The fifth electron miniband of a GaAs/AlGaAs superlattice with ten layers in 34 nm

At zero in-plane momentum, an electron's envelope u(z) has H = −(d/dz) p (d/dz) + V, with p = (38.1/m) meV nm² for a relative mass m. These model layers repeat without end:

layer | material | d (nm) | V (meV) | m
1 | Al0.2Ga0.8As | 2.5 | 165 | 0.084
2 | GaAs | 5 | 0 | 0.067
3 | Al0.2Ga0.8As | 1.5 | 165 | 0.084
4 | GaAs | 5 | 0 | 0.067
5 | Al0.2Ga0.8As | 3.5 | 165 | 0.084
6 | GaAs | 5 | 0 | 0.067
7 | Al0.2Ga0.8As | 2 | 165 | 0.084
8 | GaAs | 4 | 0 | 0.067
9 | Al0.2Ga0.8As | 2 | 165 | 0.084
10 | GaAs | 3.5 | 0 | 0.067

Enclose miniband 5 for all Bloch vectors, in meV.

All bounds are rounded outwards (lower ones down, upper ones up). Widths, gaps and percentages come from the printed bounds.

A free (Neumann) cut lets u jump, so it can only lower the levels. A hard (Dirichlet) one forces u = 0, and can only raise them. Neither leaves any dependence on the Bloch vector. Cutting all ten interfaces leaves boxes with levels V + p(jπ/d)², from j = 0 if free and j = 1 if hard. Here p ≈ 453.571, 568.7, 453.571, 568.7, 453.571, 568.7, 453.571, 568.7, 453.571, 568.7 and pπ²/d² ≈ 716.3, 224.5, 1990, 224.5, 365.4, 224.5, 1119, 350.8, 1119, 458.2. Rounded outwards, the free levels start 0, 0, 0, 0, 0, 165 and the hard ones 225, 225, 225, 351, 459, 531.

Cutting through the middles of layers 1, 3, 5, 7 and 9 leaves five wells.

between layers | lowest free levels ≥ | lowest hard levels ≤
1 and 3 | 38.4, 197.2 | 108.8, 441.4
3 and 5 | 41.7, 193.5 | 100.1, 402.2
5 and 7 | 45.1, 192.1 | 94.0, 379.0
7 and 9 | 47.8, 251.6 | 145.6, 595.6
9 and 1 | 56.5, 278.4 | 161.0, 660.0

Sorted, these put miniband 5 in [56.5, 161.0] and miniband 6 above 192.1, which proves a gap between them.

Each level is certified by a count. A layer's solution with end values u and w gives ⟨H − E⟩ = a(u² + w²) − 2buw, where q = √(|E − V|/p), a = pq cot qd and b = pq/sin qd (hyperbolic if E < V). Adding these forms gives an exact Schur complement, a cyclic matrix in which neighbouring interfaces couple by −b (the last by +b if u is antiperiodic). So the levels below E number Σ ⌊qd/π⌋, over layers with E > V, plus that matrix's negative pivots (Wittrick–Williams).

By Floquet theory the bottom of miniband 5 is the fifth periodic level. At E = 121.6, with p and q unrounded in the later columns:

layer | E − V | q | qd | a | b
1 | −43.4 | 0.3093 | 0.773 | 216.23 | 164.53
2 | 121.6 | 0.4624 | 2.312 | −240.75 | 356.52
3 | −43.4 | 0.3093 | 0.464 | 323.78 | 291.80
4 | 121.6 | 0.4624 | 2.312 | −240.75 | 356.52
5 | −43.4 | 0.3093 | 1.083 | 176.66 | 107.36
6 | 121.6 | 0.4624 | 2.312 | −240.75 | 356.52
7 | −43.4 | 0.3093 | 0.619 | 255.01 | 212.94
8 | 121.6 | 0.4624 | 1.850 | −75.30 | 273.53
9 | −43.4 | 0.3093 | 0.619 | 255.01 | 212.94
10 | 121.6 | 0.4624 | 1.618 | −12.55 | 263.26

From the interface before layer 1, the diagonal is 203.68, −24.52, 83.03, 83.03, −64.09, −64.09, 14.26, 179.71, 179.71, 242.46 and the corner entry −263.26. These rounded entries have pivots 204, −157, 890, −12.6, 10029, −65.2, 1963, 157, −298, 1.0, of the same signs as the exact ones, so the count is 0 + 4 = 4 and the bottom is above 121.6.

The top of miniband 5 is the fifth antiperiodic level. At E = 127.2:

layer | E − V | q | qd | a | b
1 | −37.8 | 0.2887 | 0.722 | 211.89 | 166.59
2 | 127.2 | 0.4730 | 2.365 | −273.60 | 383.65
3 | −37.8 | 0.2887 | 0.433 | 321.05 | 293.13
4 | 127.2 | 0.4730 | 2.365 | −273.60 | 383.65
5 | −37.8 | 0.2887 | 1.010 | 170.96 | 109.91
6 | 127.2 | 0.4730 | 2.365 | −273.60 | 383.65
7 | −37.8 | 0.2887 | 0.577 | 251.44 | 214.66
8 | 127.2 | 0.4730 | 1.892 | −89.43 | 283.43
9 | −37.8 | 0.2887 | 0.577 | 251.44 | 214.66
10 | 127.2 | 0.4730 | 1.655 | −22.79 | 269.91

From the interface before layer 1, the diagonal is 189.10, −61.71, 47.45, 47.45, −102.64, −102.64, −22.16, 162.01, 162.01, 228.65 and the corner entry 269.91. These rounded entries have pivots 189, −208, 753, −66.6, 2108, −108, 1336, 128, −468, −1.0, of the same signs as the exact ones, so the count is 0 + 5 = 5 and the top is below 127.2.

Bisecting on the same count gives the levels for each choice of cut:

cut at | bottom ≥ | top ≤ | excess over the last row's width | time
every interface | 0 | 459 | 8215% | –
every barrier | 56.5 | 161.0 | 1793% | 1.0 s
middle of layer 1 only | 109.7 | 138.2 | 416% | 0.2 s on average
middle of layer 2 only | 100 | 205 | 1802% | –
middle of layer 3 only | 119.57 | 129.24 | 75% | –
middle of layer 4 only | 98 | 207 | 1875% | –
middle of layer 5 only | 121.43 | 127.32 | 6.7% | –
middle of layer 6 only | 95 | 203 | 1857% | –
middle of layer 7 only | 113.6 | 137.4 | 331% | –
middle of layer 8 only | 106 | 207 | 1730% | –
middle of layer 9 only | 96.8 | 131.1 | 521% | –
middle of layer 10 only | 113.1 | 208.0 | 1619% | –
no cut | 121.64 | 127.16 | – | 0.1 s

The free cut in layer 9 loses about 25 at the bottom. Adding γu² just after it and subtracting γu² just before it changes nothing in the uncut crystal, but makes the bound 118.62 at γ = 800, 121.64 at γ = 1600 and 120.05 at γ = 3200 meV nm. These γ are chosen from the uncut crystal's edge state, as about half, once and twice its p(du/dz)/u ≈ 1593 there.

With no cut, the bottom is also at most 121.65 and the top at least 127.15, so the width lies in [5.50, 5.52]. Miniband 4 ends in [95.45, 95.46], so the gap below lies in [26.18, 26.20]. Miniband 6 starts in [208.88, 208.89], so the gap above lies in [81.72, 81.74].